Order of two Bloch levels at Γ in a hexagonal lattice with plane group p6mm

A particle in the infinite continuum has H = −∇² + V, with

V = −C₁ − 0.5 C₂ − 0.5 C₃
C₁ = cos x + cos y + cos(x − y)
C₂ = cos 2x + cos 2y + cos(2x − 2y)
C₃ = cos(4x − 2y) + cos(2x − 4y) + cos(2x + 2y)

The coordinates are the phases bᵢ·r of the cell's reciprocal basis, so ∇² = ∂x² + ∂x∂y + ∂y², with energies in units of ħ²b₁²/2m. Reciprocal vectors G = (h, j) have integer entries, and |G|² = h² + hj + j².

At Bloch vector k = (0, 0), sector A is odd under (x, y) → (−x + y, y) and (x − y, −y). Sector B is even under (−x + y, y), and odd under (−x, −x + y). Bound their lowest levels, E_A and E_B, and Δ = E_B − E_A.

Bounds are rounded outwards (lower ones down, upper ones up), and each term in a sum's upper bound is rounded up. Percentages, and bounds on Δ for this V, come from the printed numbers.

Term by term, V ≥ v = −(1×3 + 0.5×3 + 0.5×3) = −6.

Sector A has symmetrized waves of kinetic energy 1, 3, 4, …, of which ten are needed.

function | kinetic energy t | mean square
f₁ = cos x − cos(x − y) | 1 | 1
f₂ = cos(x − 2y) − cos(x + y) | 3 | 1
f₃ = cos 2x − cos(2x − 2y) | 4 | 1
f₄ = cos(3x − 2y) − cos(3x − y) | 7 | 1
f₅ = cos(x − 3y) − cos(x + 2y) | 7 | 1
f₆ = cos 3x − cos(3x − 3y) | 9 | 1
f₇ = cos(3x − 4y) − cos(3x + y) | 13 | 1
f₈ = cos(x − 4y) − cos(x + 3y) | 13 | 1
f₉ = cos(5x − 3y) − cos(5x − 2y) | 19 | 1
f₁₀ = cos(3x − 5y) − cos(3x + 2y) | 19 | 1

C₁f₁ = −(1/2) f₁ − (1/2) f₂ + (1/2) f₃
C₂f₁ = (1/2) f₁ + f₂ + (1/2) f₄ − (1/2) f₅ + (1/2) f₆
C₃f₁ = (1/2) f₄ − (1/2) f₅ + (1/2) f₇ + (1/2) f₈ − (1/2) f₉ − (1/2) f₁₀
Vf₁ = 0.25 f₁ − 0.5 f₃ − 0.5 f₄ + 0.5 f₅ − 0.25 f₆ − 0.25 f₇ − 0.25 f₈ + 0.25 f₉ + 0.25 f₁₀

So f₁ has energy θ = 1 + 0.25 = 1.25, and squared couplings (after normalization) w₃ = 0.5² = 0.25, w₄ = 0.5² = 0.25, w₅ = 0.5² = 0.25, w₆ = 0.25² = 0.0625, w₇ = 0.25² = 0.0625, w₈ = 0.25² = 0.0625, w₉ = 0.25² = 0.0625 and w₁₀ = 0.25² = 0.0625. Orthogonal to f₁, H ≥ t + v ≥ 3 − 6 = −3. By the Schur complement, any E below −3 with Σ w/(t + v − E) ≤ θ − E is a lower bound. At E = −3.01 the sum is 0.25/1.01 + 0.5/4.01 + 0.0625/6.01 + 0.125/10.01 + 0.125/16.01 ≤ 0.248 + 0.125 + 0.011 + 0.013 + 0.008 = 0.405, and θ − E = 4.26, so E_A ≥ −3.01. Temple's inequality gives nothing from f₁, since −3, the bound on the sector's second level, doesn't exceed θ. V averages 0.5 in f₃, so f₁ + u f₃ has energy (1.25 − u + 4.5 u²)/(1 + u²), and u = 0.15 gives E_A ≤ 1.18.

Sector B starts at t = 1, 4, 7, …, of which six are needed.

function | t | mean square
g₁ = sin x − sin y − sin(x − y) | 1 | 3/2
g₂ = sin 2x − sin 2y − sin(2x − 2y) | 4 | 3/2
g₃ = sin(3x − 2y) − sin(3x − y) + sin(2x − 3y) − sin(2x + y) − sin(x − 3y) + sin(x + 2y) | 7 | 3
g₄ = sin 3x − sin 3y − sin(3x − 3y) | 9 | 3/2
g₅ = sin(4x − 3y) − sin(4x − y) + sin(3x − 4y) − sin(3x + y) − sin(x − 4y) + sin(x + 3y) | 13 | 3
g₆ = sin(5x − 3y) − sin(5x − 2y) + sin(3x − 5y) − sin(3x + 2y) − sin(2x − 5y) + sin(2x + 3y) | 19 | 3

C₁g₁ = −g₁ + (1/2) g₂
C₂g₁ = −(1/2) g₁ + (1/2) g₃ + (1/2) g₄
C₃g₁ = −(1/2) g₃ + (1/2) g₅ − (1/2) g₆
Vg₁ = 1.25 g₁ − 0.5 g₂ − 0.25 g₄ − 0.25 g₅ + 0.25 g₆

Here θ = 1 + 1.25 = 2.25, and w₂ = 0.5² = 0.25, w₄ = 0.25² = 0.0625, w₅ = 0.25²×2 = 0.125 and w₆ = 0.25²×2 = 0.125. E must stay below 4 − 6 = −2. At E = −2.06 the sum is 0.25/0.06 + 0.0625/5.06 + 0.125/9.06 + 0.125/15.06 ≤ 4.167 + 0.013 + 0.014 + 0.009 = 4.203, and θ − E = 4.31, so E_B ≥ −2.06. Temple fails, as −2 ≤ θ. V averages 0 in g₂, so g₁ + u g₂ has energy (2.25 − u + 4 u²)/(1 + u²), and u = 0.27 gives E_B ≤ 2.12.

So far −3.24 ≤ Δ ≤ 5.13, which leaves the order open. Now let P project on a sector's n functions of least kinetic energy, listed above or not. Ritz's upper bound ignores the rest. Schur's lower bound keeps the couplings to them, but lowers V to −6 among them. Aronszajn's lowers W = V + 6 ≥ 0 to WP(PWP)⁻¹PW, and also bounds the second level, which Temple's inequality needs.

sector | n | Ritz (upper) | Schur | Aronszajn | Temple | (upper − best lower)/splitting | time
A | 1 | 1.25 | −3.01 | −3.01 | no bound | 422% | 8 ms
A | 3 | 1.18 | 0.38 | 0.43 | no bound | 74% | 14 ms
A | 7 | 1.084 | 1.049 | 1.050 | 0.877 | 3.4% | 9 ms
A | 18 | 1.06482 | 1.06428 | 1.06429 | 1.05671 | 0.053% | 15 ms
A | 41 | 1.06440007 | 1.06439928 | 1.06439929 | 1.06436987 | 7.7×10⁻⁵% | 25 ms
B | 1 | 2.25 | −2.06 | −2.03 | no bound | 424% | 10 ms
B | 3 | 2.12 | 1.92 | 1.93 | 1.68 | 19% | 10 ms
B | 7 | 2.07429 | 2.07361 | 2.07361 | 2.06708 | 0.067% | 14 ms
B | 17 | 2.07377124 | 2.07377061 | 2.07377061 | 2.07375336 | 6.2×10⁻⁵% | 10 ms

Hence 1.00937054 ≤ Δ ≤ 1.00937195, and A is lower. Among all the levels at this k (uncertified), E_A is shared by bands 5 and 6 and E_B is band 7.

First-order perturbation theory gives Δ = 1. Second order gives 1.25 − 0.25/3 − 0.5/6 − 0.0625/8 − 0.125/12 − 0.125/18 ≈ 1.05816 for A, which is provably too low, by about 0.62% of |Δ|. For B it gives 2.25 − 0.25/3 − 0.0625/8 − 0.125/12 − 0.125/18 ≈ 2.14149, which is provably too high, by about 6.7% of |Δ|.

By Hellmann–Feynman, ⟨C⟩ is a level's slope in that term's amplitude. The means in the converged states are uncertified, and the last column is proved.

term | mean in f₁ | in state A | in g₁ | in state B | Δ without the term
C₁ | −1/2 | −0.29 | −1 | −0.62 | [0.736, 0.737]
C₂ | 1/2 | 0.60 | −1/2 | −0.54 | [0.645, 0.646]
C₃ | 0 | 0.22 | 0 | 0.20 | [0.989, 0.990]